Bound states of a network with eight attractive vertices and two leads

The wires are AB, AC, AD, FG, GK, IJ of length 1; BJ, CE, DF, FH, GI, GJ, IK of length 2. Half-infinite leads start at C and H. A continuous ψ has the energy ∫ψ′² + Σαψ(vertex)², with α = −2 at B, D, E, G, H, I, J and K; α = 0 at A, C and F. Count the levels λ = −κ² below the continuum, and bound them.

Bounds on λ and κ are rounded outwards (lower ones down, upper ones up), and for the supersolution κ coth κℓ is rounded down and κ/sinh κℓ up. Percentages and factors come from the printed bounds, and are rounded up.

For given vertex values, named after the vertices, the least energy is approached with ψ linear on the wires and nearly constant on the leads:

3A² − B²/2 + 3C²/2 − D²/2 − 3E²/2 + 2F² + G² − 3H²/2 − K²/2 − 2AB − 2AC − 2AD − BJ − CE − DF − 2FG − FH − GI − GJ − 2GK − 2IJ − IK
= −(3/2)(E + C/3)² + (5/3)(C − 3A/5)² − (3/2)(H + F/3)² + (12/5)(A − 5B/12 − 5D/12)² − (11/12)(B + 5D/11 + 6J/11)² − (8/11)(D + 11F/16 − 5J/16)² + (241/96)(F − 96G/241 − 15J/241)² + (161/482)(J − 271G/161 − 482I/161)² − (111/322)(G + 19I/3 + 322K/111)² + (65/6)(I + 7K/13)² − (356/481)K².

With six negative squares, there are exactly six negative levels.

Cutting every wire at its midpoint lowers all levels, and forcing ψ = 0 at a vertex's neighbours raises the lowest. Either way, each attractive vertex is left at the centre of a star, whose κ solves one equation.

vertex | cut star | pinned star
B, D, K | κ[tanh(κ/2) + tanh(κ)] = 2, κ ≤ 1.362 | κ[coth(κ) + coth(2κ)] = 2, κ ≥ 0.742
E | κ[tanh(κ)] = 2, κ ≤ 2.066 | κ[coth(2κ)] = 2, κ ≥ 1.99
G | κ[2 tanh(κ/2) + 2 tanh(κ)] = 2, κ ≤ 0.888 | unbound: Σ1/ℓ = 3 ≥ 2
H | κ[1 + tanh(κ)] = 2, κ ≤ 1.109 | κ[1 + coth(2κ)] = 2, κ ≥ 0.98
I, J | κ[tanh(κ/2) + 2 tanh(κ)] = 2, κ ≤ 1.005 | unbound: Σ1/ℓ = 2 ≥ 2

So −4.27 ≤ λ₁ ≤ −3.96.

For given vertex values, the least energy plus κ²∫ψ² is a quadratic form. Its matrix Q has the diagonal α + κ×(leads) + Σκ coth κℓ and the off-diagonals −κ/sinh κℓ. At κ = 2.01, (κ coth κℓ, κ/sinh κℓ) is (2.083, 0.549) for ℓ = 1; (2.011, 0.073) for ℓ = 2. Rounded down and applied to (1, 1, 1, 1, 20, 1, 1, 1, 1, 1, 1), Q gives

A: 6.249×1 − 0.549×(1 + 1 + 1) = 4.602
B: 2.094×1 − 0.549×1 − 0.073×1 = 1.472
C: 6.104×1 − 0.549×1 − 0.073×20 = 4.095
D: 2.094×1 − 0.549×1 − 0.073×1 = 1.472
E: 0.011×20 − 0.073×1 = 0.147
F: 6.105×1 − 0.073×(1 + 1) − 0.549×1 = 5.41
G: 6.188×1 − 0.549×(1 + 1) − 0.073×(1 + 1) = 4.944
H: 2.021×1 − 0.073×1 = 1.948
I: 4.105×1 − 0.073×(1 + 1) − 0.549×1 = 3.41
J: 4.105×1 − 0.073×(1 + 1) − 0.549×1 = 3.41
K: 2.094×1 − 0.549×1 − 0.073×1 = 1.472

Such a positive vector with no negative row (a supersolution) makes Q positive semidefinite, so λ₁ ≥ −4.0401. In general Q has one negative pivot for each level below −κ². Take the pivots from A to K.

At κ = 2 they are 6.22, 2.03, 6.03, 2.03, 0.00045, 6.07, 6.10, 2.00, 4.08, 4.00, 2.02, and at 1.999 the negative one is E's −0.00055, so −4.0000 ≤ λ₁ ≤ −3.9960.
At κ = 1.074 they are 4.07, 0.292, 3.27, 0.172, −0.919, 3.19, 2.71, 0.156, 1.54, 0.650, 0.0057, and at 1.073 the negative ones are E's −0.92 and K's −0.00079, so −1.1535 ≤ λ₂ ≤ −1.1513.
At κ = 1.015 they are 3.97, 0.192, 3.04, −0.020, −0.923, 7.37, 2.65, 0.055, 1.40, 2.11, 0.0013, and at 1.014 the negative ones are D's −0.024, E's −0.93 and K's −0.0048, so −1.0303 ≤ λ₃ ≤ −1.0281.
At κ = 0.992 they are 3.93, 0.153, 2.92, −0.129, −0.984, 3.98, 2.49, 0.0014, 1.31, −0.771, 0.021, and at 0.991 the negative ones are D's −0.13, E's −0.99, H's −0.00071 and K's −0.080, so −0.9841 ≤ λ₄ ≤ −0.9820.
At κ = 0.821 they are 3.65, −0.120, 3.10, 0.273, −1.15, 2.59, 1.89, −0.343, 0.929, −0.488, 0.016, and at 0.82 the negative ones are B's −0.12, E's −1.2, H's −0.35, J's −0.50 and K's −0.0058, so −0.6741 ≤ λ₅ ≤ −0.6724.
At κ = 0.521 they are 3.27, −0.522, 2.15, −0.380, −1.41, 2.89, 1.20, −0.887, 0.283, −3.84, 0.0024, and at 0.52 the negative ones are B's −0.52, D's −0.38, E's −1.4, H's −0.89, J's −3.9 and K's −0.0013, so −0.2715 ≤ λ₆ ≤ −0.2704.

Against those upper bounds, κ² of the deepest cut stars overstates the binding energies by at most 6.9%, 62%, 81%, 89%, 83% and a factor of 3.8, and the supersolution, with κ set just above the numerical ground state's, overstates the first by at most 1.2%.